Contact forces on a line: energy bounds for AAB, AAC and AABC with masses 4 : 1 : 2

Particles on a continuous line, at zero total momentum, have H = Σpᵢ²/2mᵢ − Σgᵢⱼ δ(xᵢ − xⱼ), with ħ = 1, masses m_A = 4, m_B = 1 and m_C = 2, and couplings g_AA = 2, g_AB = 2, g_AC = 2 and g_BC = 1. Like particles are bosons. Bound the bottom E of the spectrum of AAB, AAC and AABC, and test its stability.

Bounds given as decimals are rounded outwards (lower ones down, upper ones up), and decimal values of ε down. Percentages come from the printed numbers.

Pairs. If the kinetic energy is shared out as Σaᵢⱼpᵢⱼ², with pᵢⱼ conjugate to xᵢ − xⱼ, each attractive pair contributes at least −g²/4a. With μ the reduced mass, the naive a = 1/[2μ(N − 1)], for N particles, drops the pairs' overall motion, and Hall and Post's a = (mᵢ + mⱼ)/(2μΣm) does not. Their optimized version also mixes spectators' momenta into each pᵢⱼ (particles are numbered alphabetically). Percentages are gaps to the best upper bound, relative to its size.
For AAB, the attractive pairs AA and AB get a = (1/8, 5/16) and E ≥ −8 + 2 × (−16/5) = −72/5 (54%), or a = (2/9, 25/72) and E ≥ −9/2 + 2 × (−72/25) = −513/50 (9.8%). Optimizing gained nothing, once the mixing was rounded to simple fractions.
For AAC, the attractive pairs AA and AC get a = (1/8, 3/16) and E ≥ −8 + 2 × (−16/3) = −56/3 (51%), or a = (1/5, 9/40) and E ≥ −5 + 2 × (−40/9) = −125/9 (12%). With p₁₂ = (p₁ − p₂)/2 and p₁₃ = (p₁ − p₃)/2 + (1/7)p₂, the shares can be a = (0.1909, 0.2315), rounded down, and E ≥ −13.88 (12%).
For AABC, the attractive pairs AA, AB, AC and BC get a = (1/12, 5/24, 1/8, 1/4) and E ≥ −12 + 2 × (−24/5) + 2 × (−8) − 1 = −193/5 (92%), or a = (2/11, 25/88, 9/44, 9/44) and E ≥ −11/2 + 2 × (−88/25) + 2 × (−44/9) − 11/9 = −1177/50 (17%). With p₁₂ = (p₁ − p₂)/2, p₁₃ = (p₁ − p₃)/2 + (23/74)p₂ + (12/37)p₄, p₁₄ = (p₁ − p₄)/2 + (3/20)p₂ + (7/40)p₃ and p₃₄ = (p₃ − p₄)/2 − (17/88)(p₁ + p₂), the shares can be a = (0.1763, 0.2908, 0.2158, 0.1580), rounded down, and E ≥ −23.40 (16%).

Orderings. Cut space into the orderings of the particles, and split each contact's g into shares y and y′ for the two orderings that meet there. In one ordering, give the particles numbers u that step up by y from left to right. Completing the squares |∂ᵢΨ + 2mᵢuᵢΨ|², with Σmu shifted to 0, absorbs those shares and leaves the energy ε = −2[Σmu² − (Σmu)²/Σm], so E ≥ min ε. One choice is y = g/2. Another is Barta's, 2mᵢuᵢ = −∂ᵢ ln ψ for ψ = exp(−Σκᵢⱼ|xᵢ − xⱼ|) with κ = μg, and then ε is ψ's local energy. Mirror images are counted together.
For AAB, κ = 4 (AA) and 8/5 (AB).
ordering | ε for y = g/2 | 2mu from ψ | its ε
AAB | −8 | −28/5, 12/5, 16/5 | −244/25
ABA | −16 | −28/5, 0, 28/5 | −196/25
Halving is limited by ABA, where u = (0, 1, 2) and E ≥ −2[17 − 9²/9] = −16 (71%). Barta's choice is limited by AAB, and gives E ≥ −244/25 (4.5%).
For AAC, κ = 4 (AA) and 8/3 (AC).
ordering | ε for y = g/2 | 2mu from ψ | its ε
AAC | −56/5 | −20/3, 4/3, 16/3 | −116/9
ACA | −16 | −20/3, 0, 20/3 | −100/9
Halving is limited by ACA, where u = (0, 1, 2) and E ≥ −2[18 − 10²/10] = −16 (29%). Barta's choice is limited by AAC, and gives E ≥ −116/9 (4.0%).
For AABC, κ = 4 (AA), 8/5 (AB), 8/3 (AC) and 2/3 (BC).
ordering | ε for y = g/2 | 2mu from ψ | its ε
AABC | −19 | −124/15, −4/15, 38/15, 6 | −519/25
AACB | −181/11 | −124/15, −4/15, 14/3, 58/15 | −21.48
ABAC | −320/11 | −124/15, −2/3, 44/15, 6 | −471/25
ABCA | −279/11 | −124/15, −2/3, 2/3, 124/15 | −17.42
ACAB | −256/11 | −124/15, −2/3, 76/15, 58/15 | −19.34
BAAC | −188/11 | −58/15, −76/15, 44/15, 6 | −519/25
Halving is limited by ABAC, where u = (0, 1, 2, 3) and E ≥ −2[35 − 15²/11] = −320/11 (45%). Barta's choice is limited by AACB, and gives E ≥ −21.48 (6.8%).

Best shares. Maximizing min ε, with y + y′ ≥ g at each contact, is a convex problem, whose solution is rounded here. The last column compares its multipliers with the orderings' probabilities in the best one-term trial state, each rounded so that they add up to 1. For AAB:
ordering | y | ε | probability
AAB | 1, 1.235 | −9.352 | 0.799 / 0.786
ABA | 0.765, 0.765 | −9.364 | 0.201 / 0.214
So E ≥ −9.364, and with six decimals in y, E ≥ −9.354 (0.12%, 0.05 s).
For AAC:
ordering | y | ε | probability
AAC | 1, 1.12 | −12.40 | 0.731 / 0.720
ACA | 0.88, 0.88 | −12.40 | 0.269 / 0.280
So E ≥ −12.40, and with six decimals in y, E ≥ −12.3961 (0.061%, 0.01 s).
For AABC:
ordering | y | ε | probability
AABC | 1, 1.234, 0.274 | −20.14 | 0.132 / 0.131
AACB | 1, 1.138, 0.726 | −20.13 | 0.212 / 0.203
ABAC | 0.748, 0.766, 1.071 | −20.12 | 0.118 / 0.122
ABCA | 0.795, 0.5, 0.929 | −20.12 | 0.079 / 0.086
ACAB | 0.89, 0.862, 1.205 | −20.14 | 0.188 / 0.189
BAAC | 1.252, 1, 1.11 | −20.12 | 0.271 / 0.269
So E ≥ −20.14, and with six decimals in y, E ≥ −20.124 (0.065%, 0.03 s).

Upper bounds. The state exp(−Σ c × gap between neighbours) is continuous if each rate c depends only on the two groups that the gap separates, and an ordering then has weight Π1/c, as does its mirror image.
For AAB, ψ has c = 28/5 (A|AB) and 16/5 (B|AA), and the weighted mean of its ε gives E ≤ −28/3. Rates (5.7, 3.1) give −9.340, and a sum of six such terms gives −9.343 (0.2 s).
For AAC, ψ has c = 20/3 (A|AC) and 16/3 (C|AA), and the weighted mean of its ε gives E ≤ −260/21. Rates (6.7, 5.2) give −12.3859, and a sum of six such terms gives −12.3885 (0.3 s).
For AABC, ψ has c = 124/15 (A|ABC), 58/15 (B|AAC), 6 (C|AAB), 128/15 (AA|BC) and 134/15 (AB|AC), and the weighted mean of its unrounded ε gives E ≤ −20.09. Rates (8.4, 3.8, 5.9, 8.4, 9) give −20.103, and a sum of six such terms gives −20.111 (2.6 s).

Result. The same method bounds the fragments, whose energies are the break-up thresholds. For AAB, −9.354 ≤ E ≤ −9.343. The thresholds obey E(AA) ≥ −4 and E(AB) ≥ −8/5, so AAB is stable by at least 5.3. For AAC, −12.3961 ≤ E ≤ −12.3885. The thresholds obey E(AA) ≥ −4 and E(AC) ≥ −8/3, so AAC is stable by at least 8.3. For AABC, −20.124 ≤ E ≤ −20.111. The thresholds obey E(AAC) ≥ −12.397, E(AAB) ≥ −9.354, E(ABC) ≥ −5.611 and E(BC) + E(AA) ≥ −4.334, and the rest are no lower than the last, so AABC is stable by at least 7.7.